A particle in a wavy disc with the harmonics 3, 4 and 6

A hard wall follows (ρ cos t, ρ sin t), with ρ = 1 + 0.1 cos 3t − 0.05 cos 4t − 0.02 cos 6t. Bound the lowest eigenvalue λ of the continuum −∇² inside.

Bounds, including those on the sums u and v, are rounded outwards (lower ones down, upper ones up). Percentages come from the printed bounds.

The area is 1.00645π, so Faber–Krahn gives λ ≥ 5.746. In polar coordinates, these two sums solve −∇²ψ = k²ψ exactly, for k = 2.4 and 2.51:

u = J₀(2.4r) + 0.02 J₁(2.4r) cos θ + 0.03 J₂(2.4r) cos 2θ + 0.63 J₃(2.4r) cos 3θ − 0.88 J₄(2.4r) cos 4θ − 0.56 J₅(2.4r) cos 5θ − 10 J₆(2.4r) cos 6θ
v = J₀(2.51r) + 0.06 J₁(2.51r) cos θ − 0.04 J₂(2.51r) cos 2θ + 0.68 J₃(2.51r) cos 3θ − 0.67 J₄(2.51r) cos 4θ − 0.25 J₅(2.51r) cos 5θ − 7.5 J₆(2.51r) cos 6θ

Along the part of the wall that symmetry doesn't repeat, with each term rounded to four decimals and left out if that gives zero:

t | r | u on the wall | v on the wall
0° | 1.030 | −0.0344 + 0.0101 + 0.0133 + 0.1332 − 0.0625 − 0.0104 − 0.0397 = 0.0096 | −0.0899 + 0.0285 − 0.0183 + 0.1581 − 0.0552 − 0.0057 − 0.0381 = −0.0206
15° | 1.046 | −0.0532 + 0.0096 + 0.0116 + 0.0973 − 0.0329 − 0.0029 = 0.0295 | −0.1084 + 0.0269 − 0.0160 + 0.1154 − 0.0290 − 0.0016 = −0.0127
30° | 1.045 | −0.0524 + 0.0086 + 0.0067 + 0.0328 + 0.0096 + 0.0430 = 0.0483 | −0.1075 + 0.0241 − 0.0092 + 0.0290 + 0.0052 + 0.0413 = −0.0171
45° | 0.979 | 0.0286 + 0.0075 − 0.0842 + 0.0527 + 0.0059 = 0.0105 | −0.0273 + 0.0215 − 0.1004 + 0.0467 + 0.0032 = −0.0563
60° | 0.905 | 0.1260 + 0.0056 − 0.0058 − 0.0992 + 0.0200 − 0.0029 − 0.0192 = 0.0245 | 0.0710 + 0.0163 + 0.0082 − 0.1189 + 0.0178 − 0.0016 − 0.0186 = −0.0258
75° | 0.904 | 0.1269 + 0.0029 − 0.0101 − 0.0700 − 0.0200 − 0.0056 = 0.0241 | 0.0719 + 0.0085 + 0.0141 − 0.0839 − 0.0178 − 0.0030 = −0.0102
90° | 0.970 | 0.0405 − 0.0126 − 0.0510 + 0.0284 = 0.0053 | −0.0154 + 0.0175 − 0.0452 + 0.0274 = −0.0157
105° | 1.046 | −0.0532 − 0.0026 − 0.0116 + 0.0973 − 0.0329 + 0.0107 = 0.0077 | −0.1084 − 0.0072 + 0.0160 + 0.1154 − 0.0290 + 0.0058 = −0.0074
120° | 1.105 | −0.1209 − 0.0046 − 0.0070 + 0.1544 + 0.0394 + 0.0071 − 0.0585 = 0.0099 | −0.1741 − 0.0126 + 0.0095 + 0.1821 + 0.0347 + 0.0038 − 0.0560 = −0.0126
135° | 1.121 | −0.1379 − 0.0063 + 0.1123 + 0.0826 − 0.0107 = 0.0400 | −0.1903 − 0.0172 + 0.1323 + 0.0725 − 0.0058 = −0.0085
150° | 1.045 | −0.0524 − 0.0086 + 0.0067 + 0.0328 − 0.0096 + 0.0430 = 0.0119 | −0.1075 − 0.0241 − 0.0092 + 0.0290 − 0.0052 + 0.0413 = −0.0757
165° | 0.904 | 0.1269 − 0.0108 + 0.0101 − 0.0700 − 0.0200 + 0.0015 = 0.0377 | 0.0719 − 0.0316 − 0.0141 − 0.0839 − 0.0178 + 0.0008 = −0.0747
180° | 0.830 | 0.2285 − 0.0115 + 0.0105 − 0.0804 − 0.0295 + 0.0039 − 0.0118 = 0.1097 | 0.1761 − 0.0342 − 0.0148 − 0.0969 − 0.0263 + 0.0021 − 0.0114 = −0.0054

A fine grid with a bound on the second derivative proves u ≥ 0.0026 and v ≤ −0.0053 on the whole wall. As v(0) = 1, a nodal domain of v lies inside, so λ ≤ 2.51² = 6.3001. If u were negative somewhere inside, that nodal domain would have the level 2.4², and so by Faber–Krahn an area of at least 1.004π. For r ≤ 0.1, |Jₘ(x)| ≤ (x/2)ᵐ/m! gives u ≥ J₀(0.24) − 0.003 > 0. The remaining area 0.99645π is too small. So u is positive, and by Barta λ ≥ 2.4² = 5.76. Linear programs for the coefficients, which must leave a margin for the gaps in the grid, give:

highest order | lower | upper | gap/upper | time
0 | 4.57 | 8.40 | 46% | 0.2 s
1 | 4.82 | 7.54 | 36% | 0.4 s
2 | 4.84 | 7.42 | 35% | 0.4 s
4 | 5.59 | 6.46 | 13% | 0.6 s
7 | 5.86 | 6.18 | 5.2% | 0.8 s
11 | 5.94 | 6.10 | 2.6% | 1.1 s
17 | 5.994 | 6.048 | 0.89% | 1.5 s

The best lower bound, 5.994, beats Faber–Krahn by 4.3%.